Bosons at fillings 1, 3/2 and 6 of the lowest Landau level, with softened Coulomb repulsion and a contact force

Spinless bosons on the infinite plane are confined to the lowest Landau level, with ν particles per flux quantum. Lengths are in magnetic lengths. The Coulomb law is softened over a length 1. The pair potential is v(r) = 2 × 1/√(r² + 1), with transform v̂(k) = 2 × 2π exp(−k)/k. A contact force adds the pseudopotential V₀ = 1. We bound ε, the least interaction energy per particle less the uniform mean field, in this projected model.

Bounds are rounded outwards: lower ones and their terms down, and upper ones (the trial states' energies) up. Gaps and percentages come from the printed numbers.

The guiding centres Rⱼ have a structure factor s = ⟨|Σⱼ exp(ik·Rⱼ)|²⟩/N ≥ 0, averaged over angles and without the mean density's peak. Write x = k² and [f] = ∫s f exp(−x/2) dx. A particle has on average aₘ = 2ν − 2(−1)ᵐ + [Lₘ] ≥ 0 partners of relative angular momentum m, with Laguerre's Lₘ(x). The statistics make aₘ = 0 for odd m. With U = 1 + v̂/(4π), ε = ε₀ + [U]/2, where ε₀ = −½∫U exp(−x/2) dx = −1.656, rounded down. Since s ≥ 0, any W ≤ U has [W] ≤ [U]. A certificate is a W whose moment the constraints bound from below. Interval arithmetic proves each inequality for all x > 0.

ν = 1.
W = −0.18L₁ + 0.02L₃ = −0.16 + 0.12x + 0.06x²/2 − 0.02x³/6 ≤ U

x | 0.5 | 1 | 2 | 4 | 7.4 | 10 | 15
U | 1.697 | 1.368 | 1.172 | 1.068 | 1.024 | 1.013 | 1.005
W | −0.093 | −0.013 | 0.173 | 0.587 | 1.020 | 0.707 | −2.860

So [W] = 0.32 + 0.32ν, and ε ≥ −1.656 + 0.320 = −1.336.

ν = 3/2. Use the same certificate.

So [W] = 0.32 + 0.32ν, and ε ≥ −1.656 + 0.400 = −1.256.

ν = 6. Use the same certificate.

So [W] = 0.32 + 0.32ν, and ε ≥ −1.656 + 1.120 = −0.536.

From above, a condensate with one vortex in each cell of area 2π has ε = νΣU(G²) exp(−G²/2), over nonzero reciprocal vectors. The triangular lattice's first shells, of six each, have G² = 4π/√3 times 1, 3 and 4, where U = 1.025, 1.002 and 1.001. The table sums all shells, unrounded.

State | ν = 1 | ν = 3/2 | ν = 6
triangular vortex lattice | 0.17 | 0.25 | 0.99
square vortex lattice | 0.19 | 0.28 | 1.12

Optimized lower bounds follow, first from the pair constraints up to a given m, and last with one group of them left out.

Constraints | ν = 1 | ν = 3/2 | ν = 6 | Time
s ≥ 0 alone | −1.66 | −1.66 | −1.66 | –
m ≤ 1 | −1.66 | −1.66 | −1.66 | 0.03 s
m ≤ 3 | −1.34 | −1.26 | −0.54 | 0.05 s
m ≤ 5 | −1.30 | −1.22 | −0.49 | 0.06 s
m ≤ 7 | −1.30 | −1.22 | −0.49 | 0.08 s
m ≤ 11 | −1.29 | −1.21 | −0.48 | 0.07 s
m ≤ 15 | −1.29 | −1.21 | −0.48 | 0.1 s
m ≤ 19 | −1.29 | −1.21 | −0.48 | 0.1 s
m ≤ 19 without the statistics' zeros | −1.66 | −1.66 | −1.66 | –
m ≤ 19 without aₘ ≥ 0 | −1.33 | −1.25 | −0.52 | –

With gaps relative to |ε₀|:
At ν = 1, −1.29 ≤ ε ≤ 0.17 (88%).
At ν = 3/2, −1.21 ≤ ε ≤ 0.25 (88%).
At ν = 6, −0.48 ≤ ε ≤ 0.99 (89%).

The first amplitudes at the relaxations' optima are uncertified, and 0 means under 0.0005.

m | 0 | 2 | 4 | 6
pseudopotential Vₘ | 2.09 | 0.619 | 0.469 | 0.391
ν = 1: aₘ with pair constraints | 0.72 | 7.38 | 0 | 4.36
in the best trial state | 2.32 | 6.13 | 0 | 8.57
ν = 3/2: aₘ with pair constraints | 1.87 | 10.47 | 0 | 8.32
in the best trial state | 3.48 | 9.20 | 0 | 12.86
ν = 6: aₘ with pair constraints | 12.30 | 38.12 | 0 | 46.07
in the best trial state | 13.92 | 36.79 | 0 | 51.43